Slowest relaxation of a stirred mixture of 4 species

N particles react by
A + B ⇌ A + C, k = 1 forward, 3 back
B + C ⇌ 2C, k = 1 forward, 3 back
B + D ⇌ C + D, k = 1 forward, 3 back
at rates k·nn′/N, or k·n(n − 1)/N for like reactants. Bound the master equation's least nonzero decay rate Δ, over all compositions, as N → ∞.

All bounds are rounded outwards (lower ones down, upper ones up). The percentage width comes from the printed bounds.

Write dp/dt = −Hp/N. Detailed balance holds at A:B:C:D = 1:3:1:3, so H is similar to a sum of positive terms hᵢⱼ, one for each pair of particles. It conserves n(B) + n(C) and n(D). Two particles: H = [[1,−3], [−1,3]] on AB,AC; H = [[1,−6], [−1,6]] on BC,CC; H = [[1,−3], [−1,3]] on BD,CD; and H = 0 on any other pair. So a pair term has norm 7.

Upper bounds. The fractions obey a′ = 0, b′ = −ab + 3ac − bc − bd + 3c² + 3cd, c′ = ab − 3ac + bc + bd − 3c² − 3cd, d′ = 0. Near an equilibrium, linear observables are eigenfunctions up to an error of order 1/√N, so each nonzero eigenvalue x of the linearized dynamics is at least Δ. Among the species present, its matrix is minus the Jacobian. For absent species it is instead minus the rate matrix of one such particle in that background, which counts as lost when a reaction leaves two of them. A search for equilibria with low x gave these examples. By composition A:B:C:D,
0:1:0:0 has [[1,0,0,0], [0,0,0,0], [0,0,1,0], [0,0,0,1]], x(x − 1)³ = 0, so Δ ≤ 1.
0:3:1:0 has [[0,0,0,0], [0,1,−3,0], [0,−1,3,0], [0,0,0,0]]/4, x³(x − 1) = 0, so Δ ≤ 1.
1:18:6:0 has [[0,0,0,0], [0,7,−21,0], [0,−7,21,0], [0,0,0,0]]/25, x³(25x − 28) = 0, so Δ ≤ 28/25.
0:6:2:1 has [[0,0,0,0], [0,1,−3,0], [0,−1,3,0], [0,0,0,0]]/3, x³(3x − 4) = 0, so Δ ≤ 4/3.
2:36:12:1 has [[0,0,0,0], [0,5,−15,0], [0,−5,15,0], [0,0,0,0]]/17, x³(17x − 20) = 0, so Δ ≤ 20/17.
1:3:1:3 has [[0,0,0,0], [0,5,−15,0], [0,−5,15,0], [0,0,0,0]]/8, x³(2x − 5) = 0, so Δ ≤ 5/2.

Lower bounds. H² sums products of pair terms that coincide (≥ 0), share one particle (T) or are disjoint (R ≥ 0). If T + tR ≥ κH for n particles and some fixed t, averaging over the n-subsets of N particles gives T + tR(n − 3)/(N − 3) ≥ κH(N − 2)/(n − 2). For large N the left side is at most H², so Δ ≥ κ/(n − 2). For n = 3, κ is the least generalized eigenvalue away from the zero mode. On the classes of connected states on which H acts, leaving out repeated spectra:
AAB,AAC: H = [[2,−6], [−2,6]], T = [[8,−24], [−8,24]], κ = 4
ABB,ABC,ACC: H = [[2,−3,0], [−2,5,−12], [0,−2,12]], T = [[2,−9,36], [−6,32,−138], [4,−23,102]], 2κ² − 19κ + 5 = 0, κ = (19 − √321)/4
BBC,BCC,CCC: H = [[2,−6,0], [−2,8,−18], [0,−2,18]], T = [[2,−18,108], [−6,56,−342], [4,−38,234]], κ² − 14κ + 1 = 0, κ = 7 − 4√3
So Δ ≥ 0.0717.
For n = 4, t = 1, κ is the least generalized eigenvalue away from the zero mode. On the classes of connected states on which H acts, leaving out repeated spectra:
AAAB,AAAC: H = [[3,−9], [−3,9]], T + R = [[24,−72], [−24,72]], κ = 8
AABB,AABC,AACC: H = [[4,−6,0], [−4,9,−18], [0,−3,18]], T + R = [[24,−54,108], [−36,120,−396], [12,−66,288]], κ² − 22κ + 78 = 0, κ = 11 − √43
ABBB,ABBC,ABCC,ACCC: H = [[3,−3,0,0], [−3,7,−12,0], [0,−4,15,−27], [0,0,−3,27]], T + R = [[6,−18,36,0], [−18,72,−198,324], [12,−66,270,−972], [0,12,−108,648]], 2κ³ − 73κ² + 546κ − 288 = 0, κ = 0.5703
BBBC,BBCC,BCCC,CCCC: H = [[3,−6,0,0], [−3,10,−18,0], [0,−4,21,−36], [0,0,−3,36]], T + R = [[6,−36,108,0], [−18,120,−432,648], [12,−96,474,−1800], [0,12,−150,1152]], (κ − 14)(κ² − 35κ + 6) = 0, κ = (35 − √1201)/2
So Δ ≥ 0.0861.

Lower bounds on Δ as n grows. Knabe's version uses only the n-particle gap ε and the pair term's norm, and the other columns are κ/(n − 2):
n | largest matrix | gap ε of H ≥ | Knabe (ε − 7)/(n − 2) | t = 0 | t = 1 | t = 100 | seconds
3 | 3 | 4.376 | none | 0.0717 | 0.0717 | 0.0717 | 0.05
4 | 4 | 4.775 | none | 0.0717 | 0.0861 | 0.140 | 0.07
5 | 5 | 5.196 | none | 0.0717 | 0.100 | 0.207 | 0.1
7 | 7 | 6.106 | none | 0.0717 | 0.129 | 0.335 | 0.2
10 | 10 | 7.645 | 0.0806 | 0.0717 | 0.171 | 0.505 | 0.4
15 | 15 | 10.15 | 0.242 | 0.0717 | 0.242 | 0.718 | 0.8
25 | 25 | 15.74 | 0.38 | 0.0717 | 0.380 | 0.920 | 2

So 0.920 ≤ Δ ≤ 1, a width of 8.0% of the upper bound. A worst state (uncertified) at n = 25, t = 100 has mean composition ≈0:86:14:≈0%, against 0:75:25:0% for the nearest tied best equilibrium above.